A lower bound from an effective Hamiltonian: one N–N σ bond and two lone pairs of hydrazine with its N1–N2 bond stretched to 2.05 Å

Hydrazine (H₄N₂, SMILES NN, with its heavy atoms numbered from the left), with its N1–N2 bond stretched from 1.43 to 2.05 Å. We keep 6 electrons in 4 atom-centred combinations of RHF/cc-pVDZ orbitals, and freeze the other 12. They are 1 = p(N1→N2), 2 = p(N2→N1), 3 = sp(N1), 4 = sp(N2).
H = Σ h_pq E_pq + ½ Σ (pq|rs) (E_pq E_rs − δ_qr E_ps), where E_pq = a†_p↑ a_q↑ + a†_p↓ a_q↓. It is defined by these rounded integrals, in millihartree, with h_pq = h_qp and (pq|rs) = (qp|rs) = (rs|pq). Any others are small, and are set to zero.
h11 = −2545, h22 = −2545, h33 = −2587, h44 = −2587, h12 = −67, h13 = −163, h14 = −25, h23 = −25, h24 = −163, h34 = −3
(11|11) = 726, (11|22) = 338, (11|33) = 618, (11|44) = 278, (22|22) = 726, (22|33) = 278, (22|44) = 618, (33|33) = 757, (33|44) = 239, (44|44) = 757
(12|12) = 9, (13|13) = 63, (14|14) = 2, (23|23) = 2, (24|24) = 63
(11|12) = −15, (11|13) = 34, (11|14) = −8, (11|23) = 2, (11|24) = 32, (11|34) = −1, (22|12) = −15, (22|13) = 32, (22|14) = 2, (22|23) = −8, (22|24) = 34, (22|34) = −1, (33|12) = −20, (33|13) = 12, (33|14) = −7, (33|23) = 3, (33|24) = 24, (33|34) = −3, (44|12) = −20, (44|13) = 24, (44|14) = 3, (44|23) = −7, (44|24) = 12, (44|34) = −3
(12|13) = 4, (12|14) = 1, (12|23) = 1, (12|24) = 4, (13|14) = 1, (13|23) = −4, (13|24) = 5, (13|34) = −1, (14|24) = −4, (23|24) = 1, (24|34) = −1

The aim is a lower bound on the lowest singlet level from a small matrix. The search is for the few configurations that have to be treated exactly. The exact low levels and their states were computed first, by diagonalization. No proof relies on them, but they were used to pose the problem, and help to choose where to start, which bounds to try or keep and when to stop. A ket such as |ud22⟩ is the normalized, spin-adapted configuration with those occupations n1, n2, …, where u and d are single electrons that raise and lower the running spin by ½ (Condon–Shortley phases, creators in orbital order). Numbers are shown rounded, so 0.00 need not be exactly zero, and bounds are rounded outwards. Any number whose inputs aren't all shown comes from unrounded values, and a list of the lowest or largest may stop within a tie.

Setting up
E₁ ≤ E₂ ≤ … are the levels of H on the 10 singlet configurations of 6 electrons.
Measure energies from ⟨ud22|H|ud22⟩ = −9167. The mean field of |ud22⟩, F_pq = h_pq + Σ_r n_r [(pq|rr) − ½(pr|rq)], has F11 = −121.5, F22 = −121.5, F33 = −488.5, F44 = −488.5, F12 = −154, F13 = −54.5, F14 = −39, F23 = −39, F24 = −54.5 and F34 = −12.
The lowest diagonal energies:
  |ud22⟩ at 0
  ⟨2ud2|H|2ud2⟩ = F11 − F33 + ½(11|11) − (11|33) − 1.5(12|12) + ½(13|13) + 1.5(23|23) = −121.5 + 488.5 + ½·726 − 618 − 1.5·9 + ½·63 + 1.5·2 = 133 (sp(N1) → p(N1→N2))
  ⟨u22d|H|u22d⟩ = F22 − F44 + ½(22|22) − (22|44) − 1.5(12|12) + 1.5(14|14) + ½(24|24) = −121.5 + 488.5 + ½·726 − 618 − 1.5·9 + 1.5·2 + ½·63 = 133 (sp(N2) → p(N2→N1))
  |22ud⟩ at 292
  ⟨2022|H|2022⟩ = F11 − F22 + ½(11|11) + ½(22|22) − (11|22) − (12|12) = −121.5 + 121.5 + ½·726 + ½·726 − 338 − 9 = 379 (p(N2→N1) → p(N1→N2))
  |0222⟩ at 379

Round 1
Gershgorin's theorem, with positive weights w, comes from a square (w_g c_f ± w_f c_g)² in the amplitudes of each two coupled configurations. Outside a chosen model space, it puts H above the diagonal matrix G_f = H_ff − R_f/w_f, with R_f = Σ |H_fg| w_g over the others outside. If the model space has m configurations, then by min-max level m + 1 is at least the lowest row G_f.
Take |ud22⟩ as the model space. Equal weights give:
  |2ud2⟩: 133 − (145 to |u2d2⟩ + 65 to |2202⟩ + 49.5 to |2022⟩ + 57.1 to 5 others) = −184
  |u22d⟩: 133 − (145 to |2u2d⟩ + 65 to |2220⟩ + 49.5 to |0222⟩ + 57.1 to 5 others) = −184
The other seven rows are at least 125. So E₂ ≥ −184. Ten targets for unequal weights were also tried in the fold below, but gain little or nothing.
Let i and j run over a model space, and on the span of the other configurations let H be at least a diagonal matrix with entries b_f > e. Completing the square in their amplitudes folds them into the effective Hamiltonian M_ij = H_ij − Σ_f H_if H_fj/(b_f − e) (Löwdin's partitioning). As H − e has no more negative eigenvalues than M − e, and M falls as e rises, level k is at least the lesser of e and M's k-th eigenvalue.
Fold into |ud22⟩, with b_f = G_f and e = −259. This e is a round value near the best one, which was found numerically. The largest terms:
  |2ud2⟩: coupling 39; H_ff = 133, b_f − e = 75
  |2022⟩: coupling −218; H_ff = 379, b_f − e = 449
  |u22d⟩: coupling 39; H_ff = 133, b_f − e = 75
  |0222⟩: coupling −218; H_ff = 379, b_f − e = 449
Then:
  M11 = 0 − 218²/449 − 218²/449 − 39²/75 − … = −260.9
So E₁ ≥ −260.9.
A configuration with the coupling v to M's eigenvector costs the bound v²/(b_f − e), against a second-order estimate of v²/(H_ff − e). Moving it into the model space should save about the difference, but moving in a low configuration may instead raise every b_f.
Candidates:
  |2ud2⟩: H_ff = 133, v = 39, cost 20, estimate 3.9
  |2022⟩: H_ff = 379, v = −218, cost 106, estimate 74
  |u22d⟩: H_ff = 133, v = 39, cost 20, estimate 3.9
  |0222⟩: H_ff = 379, v = −218, cost 106, estimate 74
Moving in each one, with a new scan of the targets for each, but keeping equal weights where they do nearly as well:
  |2ud2⟩, with equal weights: E₁ ≥ −241
  |2022⟩, with equal weights: E₁ ≥ −228
  |u22d⟩, with equal weights: E₁ ≥ −241
  |0222⟩, with equal weights: E₁ ≥ −228

Round 2
Take |ud22⟩ and |2022⟩ as the model space. Equal weights give:
  |2ud2⟩: 133 − (145 to |u2d2⟩ + 65 to |2202⟩ + 30 to |22ud⟩ + 27 to 4 others) = −134
  |u22d⟩: 133 − (145 to |2u2d⟩ + 65 to |2220⟩ + 49.5 to |0222⟩ + 51.4 to 4 others) = −178
The other six rows are at least 126. So E₃ ≥ −178.
Fold into |ud22⟩ and |2022⟩, with b_f = G_f and e = −228. The largest terms:
  |2u2d⟩: couplings 49, −57; H_ff = 534, b_f − e = 540
  |2ud2⟩: couplings 39, −49; H_ff = 133, b_f − e = 94
  |u22d⟩: couplings 39, −5.7; H_ff = 133, b_f − e = 50
  |u2d2⟩: couplings 49, −1.4; H_ff = 534, b_f − e = 485
  |0222⟩: couplings −218, 9; H_ff = 379, b_f − e = 427
Then:
  M11 = 0 − 218²/427 − 39²/50 − 39²/94 − … = −167.1
  M22 = 379 − 49²/94 − 57²/540 − 63²/927 − … = 341.9
  M12 = −217.8 + 39·49/94 + 49·57/540 + 218·9/427 + … = −183.3
M's lower triangle:
  |ud22⟩: −167.1
  |2022⟩: −183.33, 341.85
Its eigenvalues are −226.3 and 401.0. So E₁ ≥ −228.
The eigenvector for E₁ is (0.95, 0.31). Candidates:
  |2ud2⟩: H_ff = 133, v = 22, cost 5.1, estimate 1.3
  |u22d⟩: H_ff = 133, v = 35.4, cost 25, estimate 3.5
  |0222⟩: H_ff = 379, v = −205, cost 98, estimate 69
Moving in each one, with a new scan of the targets for each, but keeping equal weights where they do nearly as well:
  |2ud2⟩, with t = 0.9 H_ff − 170: E₁ ≥ −214.72
  |u22d⟩, with equal weights: E₁ ≥ −198.70
  |0222⟩, with t = −10: E₁ ≥ −178.05

Round 3
Take |ud22⟩, |2022⟩ and |0222⟩ as the model space. To reach a target t, start at w = 1 and keep raising each weight to the first whole number above R_f/(H_ff − t).
Take the target t = −10. Two rows fall short, needing 261/143 = 1.8 for |2ud2⟩ and 261/143 = 1.8 for |u22d⟩. The weights settle at 2 for |2ud2⟩ and |u22d⟩; 1 elsewhere. For example:
  |2ud2⟩: 133 − (145 to |u2d2⟩ + 65 to |2202⟩ + 56.4 to 4 others)/2 = −0.2
Fold into |ud22⟩, |2022⟩ and |0222⟩, with b_f = G_f and e = −178.05. The largest terms:
  |2220⟩: couplings 5.7, 63, 2; H_ff = 810, b_f − e = 813
  |2u2d⟩: couplings 49, −57, −1.4; H_ff = 534, b_f − e = 332
  |2ud2⟩: couplings 39, −49, −5.7; H_ff = 133, b_f − e = 178
  |u22d⟩: couplings 39, −5.7, −49; H_ff = 133, b_f − e = 178
  |u2d2⟩: couplings 49, −1.4, −57; H_ff = 534, b_f − e = 332
Then:
  M11 = 0 − 39²/178 − 39²/178 − 49²/332 − … = −31.77
  M22 = 379 − 49²/178 − 57²/332 − 63²/813 − … = 350.49
  M33 = 379 − 49²/178 − 57²/332 − 63²/813 − … = 350.49
  M12 = −217.79 + 39·49/178 + 49·57/332 + 39·5.7/178 + … = −197.55
  M13 = −217.79 + 39·49/178 + 49·57/332 + 39·5.7/178 + … = −197.55
M's lower triangle:
  |ud22⟩: −31.769
  |2022⟩: −197.548, 350.489
  |0222⟩: −197.548, 5.05, 350.489
Its eigenvalues are −178.045, 345.44 and 501.81. So E₁ ≥ −178.05.

A trial state for E₁
Let ψ be the normalized lowest state in a trial space of selected configurations, with the mean μ (an upper bound), the residual r = (H − μ)ψ and the variance σ² = |r|². Select |ud22⟩, |2022⟩ and |0222⟩. Then μ = −170.0 and σ² = 3020. Here ψ = 0.88|ud22⟩ + 0.34|2022⟩ + 0.34|0222⟩.
The largest |r| are 27 on |2220⟩, 27 on |2202⟩ and 23 on |2u2d⟩. Totals above each cut:
  above 20: four configurations, gain 3.0, share 84%
  above 10: six configurations, gain 4.6, share 99.6%
Here the gains are second-order estimates, and the shares are parts of |r|². Add all above 10, which takes the trial space from three to nine configurations. Then μ = −174.15 and σ² = 0.0194.

Result
So E₁ lies in [−178.05, −174.1], a window of 3.95. Diagonalization gives E₁ = −174.151 and E₂ = 72 (computed).

A second case: one N–H σ bond and two lone pairs of hydrazine with the three bonds at N2 each 16° out of plane

Hydrazine (H₄N₂, SMILES NN, with its heavy atoms numbered from the left), with the three bonds at N2 each 16° out of plane. Bond lengths in Å: N2–H6 1.02. We keep 6 electrons in 4 delocalized RHF/6-31G* orbitals, named by their main parts, and freeze the other 12. Filled in the mean field: 1 = σ(N2–H6), 2 = sp(N2) + sp(N1), 3 = sp(N2) − sp(N1). Empty: 4 = σ*(N2–H6).
Now H has these integrals:
h11 = −3179, h22 = −2437, h33 = −2651, h44 = −2079, h12 = −61, h13 = −9, h14 = −376, h23 = −185, h24 = 6, h34 = 76
(11|11) = 745, (11|22) = 334, (11|33) = 507, (11|44) = 665, (22|22) = 581, (22|33) = 427, (22|44) = 312, (33|33) = 548, (33|44) = 471, (44|44) = 662
(12|12) = 26, (13|13) = 60, (14|14) = 154, (23|23) = 124, (24|24) = 10, (34|34) = 41
(11|12) = 52, (11|13) = −45, (11|14) = 76, (11|23) = 106, (11|24) = −4, (11|34) = 22, (22|12) = −36, (22|13) = 35, (22|14) = 52, (22|23) = −97, (22|24) = 21, (22|34) = −37, (33|12) = 24, (33|13) = 26, (33|14) = 99, (33|23) = 84, (33|24) = −4, (33|34) = −32, (44|12) = 39, (44|13) = −57, (44|14) = 26, (44|23) = 93, (44|24) = −13, (44|34) = 24
(12|13) = 14, (12|14) = 11, (12|23) = 42, (12|24) = 1, (12|34) = 14, (13|14) = 30, (13|23) = 5, (13|24) = 12, (14|23) = 41, (14|24) = 6, (14|34) = −46, (23|24) = −16, (24|34) = 7

The aim is a lower bound on the lowest singlet level from a small matrix. The search is for the few configurations that have to be treated exactly. Again the exact levels and states were used to pose the problem, and help to choose where to start, which bounds to try or keep and when to stop.

Setting up
E₁ ≤ E₂ ≤ … are the levels of H on the 10 singlet configurations of 6 electrons.
Measure energies from ⟨2220|H|2220⟩ = 2h11 + 2h22 + 2h33 + (11|11) + (22|22) + (33|33) + 4(11|22) + 4(11|33) + 4(22|33) − 2(12|12) − 2(13|13) − 2(23|23) = −2·3179 − 2·2437 − 2·2651 + 745 + 581 + 548 + 4·334 + 4·507 + 4·427 − 2·26 − 2·60 − 2·124 = −10008. The mean field of |2220⟩ has F11 = −838, F22 = −484, F33 = −419 and F44 = 612, with the rest at most 2 in size.
The lowest diagonal energies:
  |2220⟩ at 0
  ⟨22ud|H|22ud⟩ = F44 − F33 − (33|44) + 2(34|34) = 612 + 419 − 471 + 2·41 = 642
  ⟨2u2d|H|2u2d⟩ = F44 − F22 − (22|44) + 2(24|24) = 612 + 484 − 312 + 2·10 = 804
  ⟨u22d|H|u22d⟩ = F44 − F11 − (11|44) + 2(14|14) = 612 + 838 − 665 + 2·154 = 1093 (σ → σ*)
  |2202⟩ at 1470, |u2d2⟩ at 1633

Round 1
Take |2220⟩ as the model space. Equal weights give:
  |22ud⟩: 642 − (79.2 to |2202⟩ + 79 to |2u2d⟩ + 72 to |u2d2⟩ + 162.05 to 5 others) = 249.75
  |2u2d⟩: 804 − (79 to |22ud⟩ + 77 to |2ud2⟩ + 55 to |u2d2⟩ + 115 to 4 others) = 478
The other seven rows are at least 888. So E₂ ≥ 249. Ten targets for unequal weights were also tried in the fold below, but gain little or nothing. Solving numerically puts the best energy e for the fold below near −19.6. For comparison, first take e = 0.
Fold into |2220⟩, with b_f = G_f and e = 0. The largest terms:
  |2202⟩: coupling 41; H_ff = 1470, b_f − e = 932
  |2ud2⟩: coupling −9.9; H_ff = 1825, b_f − e = 983
  |u2d2⟩: coupling 65; H_ff = 1633, b_f − e = 1153
  |0222⟩: coupling 154; H_ff = 1955, b_f − e = 1664
Then:
  M11 = 0 − 154²/1664 − 65²/1153 − 41²/932 − … = −20.0
So E₁ ≥ −20.0. As e falls from 0, M rises at the rate Σ H_1f²/(b_f − e)² = 0.014 at first, so the two meet below −20/1.01 = −19, rounded up.
Fold into |2220⟩, with b_f = G_f and e = −19.6. The largest terms:
  |2202⟩: coupling 41; H_ff = 1470, b_f − e = 952
  |2ud2⟩: coupling −9.9; H_ff = 1825, b_f − e = 1002
  |u2d2⟩: coupling 65; H_ff = 1633, b_f − e = 1173
  |0222⟩: coupling 154; H_ff = 1955, b_f − e = 1684
Then:
  M11 = 0 − 154²/1684 − 65²/1173 − 41²/952 − … = −19.69
So E₁ ≥ −19.69.
Candidates:
  |22ud⟩: H_ff = 642, v = 0, cost 0, estimate 0
  |2u2d⟩: H_ff = 804, v = 0, cost 0, estimate 0
  |u2d2⟩: H_ff = 1633, v = 65, cost 3.6, estimate 2.6
  |0222⟩: H_ff = 1955, v = 154, cost 14, estimate 12
Moving in each one, with a new scan of the targets for each, but keeping equal weights where they do nearly as well:
  |22ud⟩, with equal weights: E₁ ≥ −19.02
  |2u2d⟩, with equal weights: E₁ ≥ −19.40
  |u2d2⟩, with equal weights: E₁ ≥ −18.88
  |0222⟩, with equal weights: E₁ ≥ −17.41

Round 2
Take |2220⟩ and |0222⟩ as the model space. Equal weights give:
  |22ud⟩: 642 − (79 to |2202⟩ + 79 to |2u2d⟩ + 72 to |u2d2⟩ + 120 to 4 others) = 292
  |2u2d⟩: 804 − (79 to |22ud⟩ + 77 to |2ud2⟩ + 55 to |u2d2⟩ + 99 to 3 others) = 494
The other six rows are at least 957. So E₃ ≥ 292.
Fold into |2220⟩ and |0222⟩, with b_f = G_f and e = −17.41. The largest terms:
  |22ud⟩: couplings 0, −42; H_ff = 642, b_f − e = 310
  |2202⟩: couplings 41, 60; H_ff = 1470, b_f − e = 1010
  |2022⟩: couplings 10, 26; H_ff = 2207, b_f − e = 1429
  |u22d⟩: couplings 1.4, −69; H_ff = 1093, b_f − e = 975
  |u2d2⟩: couplings 65, −33; H_ff = 1633, b_f − e = 1203
Then:
  M11 = 0 − 65²/1203 − 41²/1010 − 9.9²/1020 − … = −5.40
  M22 = 1955 − 42²/310 − 69²/975 − 60²/1010 − … = 1938.00
  M12 = 154 − 41·60/1010 + 65·33/1203 − 9.9·20/1020 + … = 153.21
M's lower triangle:
  |2220⟩: −5.404
  |0222⟩: 153.21, 1938.00
Its eigenvalues are −17.41 and 1950.00. So E₁ ≥ −17.41.
The eigenvector for E₁ is (1.00, −0.08). Candidates:
  |22ud⟩: H_ff = 642, v = 3.3, cost 0.035, estimate 0.017
  |2202⟩: H_ff = 1470, v = 36.2, cost 1.3, estimate 0.88
  |2u2d⟩: H_ff = 804, v = 1.2, cost 0.003, estimate 0.002
  |u2d2⟩: H_ff = 1633, v = 67.4, cost 3.8, estimate 2.75
Moving in each one, with a new scan of the targets for each, but keeping equal weights where they do nearly as well:
  |22ud⟩, with equal weights: E₁ ≥ −17.07
  |2202⟩, with equal weights: E₁ ≥ −16.98
  |2u2d⟩, with equal weights: E₁ ≥ −17.23
  |u2d2⟩, with equal weights: E₁ ≥ −16.54

Round 3
Take |2220⟩, |0222⟩ and |u2d2⟩ as the model space. Equal weights give:
  |22ud⟩: 642 − (79 to |2202⟩ + 79 to |2u2d⟩ + 53 to |ud22⟩ + 67 to 3 others) = 364
  |2u2d⟩: 804 − (79 to |22ud⟩ + 77 to |2ud2⟩ + 48 to |2022⟩ + 51 to 2 others) = 549
The other five rows are at least 985. So E₄ ≥ 364.
Fold into |2220⟩, |0222⟩ and |u2d2⟩, with b_f = G_f and e = −16.54. The largest terms:
  |22ud⟩: couplings 0, −42, 72; H_ff = 642, b_f − e = 381
  |2202⟩: couplings 41, 60, −133; H_ff = 1470, b_f − e = 1142
  |2u2d⟩: couplings 0, −16, 55; H_ff = 804, b_f − e = 565
  |u22d⟩: couplings 1.4, −69, 28; H_ff = 1093, b_f − e = 1002
  |ud22⟩: couplings −8.5, 25, −59; H_ff = 1778, b_f − e = 1394
Then:
  M11 = 0 − 41²/1142 − 9.9²/1060 − 10²/1487 − … = −1.69
  M22 = 1955 − 69²/1002 − 42²/381 − 60²/1142 − … = 1940.61
  M33 = 1633 − 133²/1142 − 72²/381 − 55²/565 − … = 1591.32
  M23 = −32.53 + 42·72/381 + 60·133/1142 + 69·28/1002 + … = −12.72
  M13 = 65.05 + 41·133/1142 + 10·59/1487 − 9.9·41/1060 + … = 69.44
M's lower triangle:
  |2220⟩: −1.69
  |0222⟩: 151.74, 1940.61
  |u2d2⟩: 69.44, −12.72, 1591.32
Its eigenvalues are −16.54, 1594.24 and 1952.54. So E₁ ≥ −16.54.

A trial state for E₁
Select |2220⟩, |0222⟩ and |u2d2⟩. Then μ = −14.8 and σ² = 1980. Here ψ = 1.00|2220⟩ − 0.08|0222⟩ − 0.04|u2d2⟩.
The largest |r| are 42 on |2202⟩, 10 on |2022⟩ and 8.0 on |ud22⟩. Add all above 30, which takes the trial space from three to four configurations. Then μ = −15.99 and σ² = 252.

Result
So E₁ lies in [−16.54, −15.9], a window of 0.64. Diagonalization gives E₁ = −16.151 and E₂ = 583 (computed).